The first electron miniband of a CdTe/CdMgTe superlattice with seven layers in 27 nm

At zero in-plane momentum, an electron's envelope u(z) has H = −(d/dz) p (d/dz) + V, with p = (38.1/m) meV nm² for a relative mass m. These model layers repeat without end:

layer | material | d (nm) | V (meV) | m
1 | Cd0.7Mg0.3Te | 1 | 360 | 0.12
2 | CdTe | 6 | 0 | 0.1
3 | Cd0.7Mg0.3Te | 1.5 | 360 | 0.12
4 | CdTe | 8 | 0 | 0.1
5 | Cd0.7Mg0.3Te | 1.5 | 360 | 0.12
6 | CdTe | 7 | 0 | 0.1
7 | Cd0.9Mg0.1Te | 2 | 120 | 0.11

Enclose miniband 1 for all Bloch vectors, in meV.

All bounds are rounded outwards (lower ones down, upper ones up). Widths, gaps and percentages come from the printed bounds.

A free (Neumann) cut lets u jump, so it can only lower the levels. A hard (Dirichlet) one forces u = 0, and can only raise them. Neither leaves any dependence on the Bloch vector. Cutting all seven interfaces leaves boxes with levels V + p(jπ/d)², from j = 0 if free and j = 1 if hard. Here p ≈ 317.5, 381, 317.5, 381, 317.5, 381, 346.4 and pπ²/d² ≈ 3134, 104, 1393, 58.8, 1393, 76.7, 855. Rounded outwards, the free levels start 0, 0 and the hard ones 59, 77.

Cutting through the middles of layers 1, 3 and 5 leaves three wells.

between layers | lowest free levels ≥ | lowest hard levels ≤
1 and 3 | 38.84 | 70.70
3 and 5 | 29.04, 117.18 | 41.73, 167.14
5 and 1 | 33.04 | 42.02

Sorted, these put miniband 1 in [29.04, 41.73] and miniband 2 above 33.04, which doesn't separate them.

Each level is certified by a count. A layer's solution with end values u and w gives ⟨H − E⟩ = a(u² + w²) − 2buw, where q = √(|E − V|/p), a = pq cot qd and b = pq/sin qd (hyperbolic if E < V). Adding these forms gives an exact Schur complement, a cyclic matrix in which neighbouring interfaces couple by −b (the last by +b if u is antiperiodic). So the levels below E number Σ ⌊qd/π⌋, over layers with E > V, plus that matrix's negative pivots (Wittrick–Williams).

By Floquet theory the bottom of miniband 1 is the first periodic level. At E = 31.71, with p and q unrounded in the later columns:

layer | E − V | q | qd | a | b
1 | −328.29 | 1.0169 | 1.017 | 420.060 | 268.735
2 | 31.71 | 0.2885 | 1.731 | −17.757 | 111.341
3 | −328.29 | 1.0169 | 1.525 | 354.931 | 147.459
4 | 31.71 | 0.2885 | 2.308 | −99.790 | 148.457
5 | −328.29 | 1.0169 | 1.525 | 354.931 | 147.459
6 | 31.71 | 0.2885 | 2.019 | −52.913 | 121.989
7 | −88.29 | 0.5049 | 1.010 | 228.393 | 146.912

From the interface before layer 1, the diagonal is 648.453, 402.303, 337.174, 255.141, 255.141, 302.018, 175.480 and the corner entry −146.912. These rounded entries have pivots 648, 291, 295, 181, 134, 139, 0.047, of the same signs as the exact ones, so the count is 0 + 0 = 0 and the bottom is above 31.71.

The top of miniband 1 is the first antiperiodic level. At E = 32.47:

layer | E − V | q | qd | a | b
1 | −327.53 | 1.0157 | 1.016 | 419.837 | 268.835
2 | 32.47 | 0.2919 | 1.752 | −20.330 | 113.068
3 | −327.53 | 1.0157 | 1.524 | 354.639 | 147.574
4 | 32.47 | 0.2919 | 2.335 | −106.702 | 154.131
5 | −327.53 | 1.0157 | 1.524 | 354.639 | 147.574
6 | 32.47 | 0.2919 | 2.044 | −56.879 | 124.925
7 | −87.53 | 0.5027 | 1.005 | 227.947 | 147.114

From the interface before layer 1, the diagonal is 647.784, 399.507, 334.309, 247.937, 247.937, 297.760, 171.068 and the corner entry 147.114. These rounded entries have pivots 648, 288, 290, 173, 110, 101, −0.30, of the same signs as the exact ones, so the count is 0 + 1 = 1 and the top is below 32.47.

Bisecting on the same count gives the levels for each choice of cut:

cut at | bottom ≥ | top ≤ | excess over the last row's width | time
every interface | 0 | 59 | 7694% | –
every barrier | 29.04 | 41.73 | 1576% | 0.2 s
middle of layer 1 only | 31.696 | 32.510 | 7.5% | 0.1 s on average
middle of layer 2 only | 31.609 | 32.592 | 30% | –
middle of layer 3 only | 30.38 | 34.00 | 378% | –
middle of layer 4 only | 31.26 | 36.52 | 595% | –
middle of layer 5 only | 31.13 | 36.80 | 649% | –
middle of layer 6 only | 31.62 | 33.99 | 213% | –
middle of layer 7 only | 27.62 | 33.09 | 623% | –
no cut | 31.710 | 32.467 | – | 90 ms

The free cut in layer 3 loses about 1.3 at the bottom. Adding γu² just after it and subtracting γu² just before it changes nothing in the uncut crystal, but makes the bound 31.291 at γ = 67, 31.708 at γ = 130 and −13.471 at γ = 270 meV nm. These γ are chosen from the uncut crystal's edge state, as about half, once and twice its p(du/dz)/u ≈ 133 there.

With no cut, the bottom is also at most 31.711 and the top at least 32.466, so the width lies in [0.755, 0.757]. Miniband 2 starts in [37.976, 37.977], so the gap above lies in [5.509, 5.511].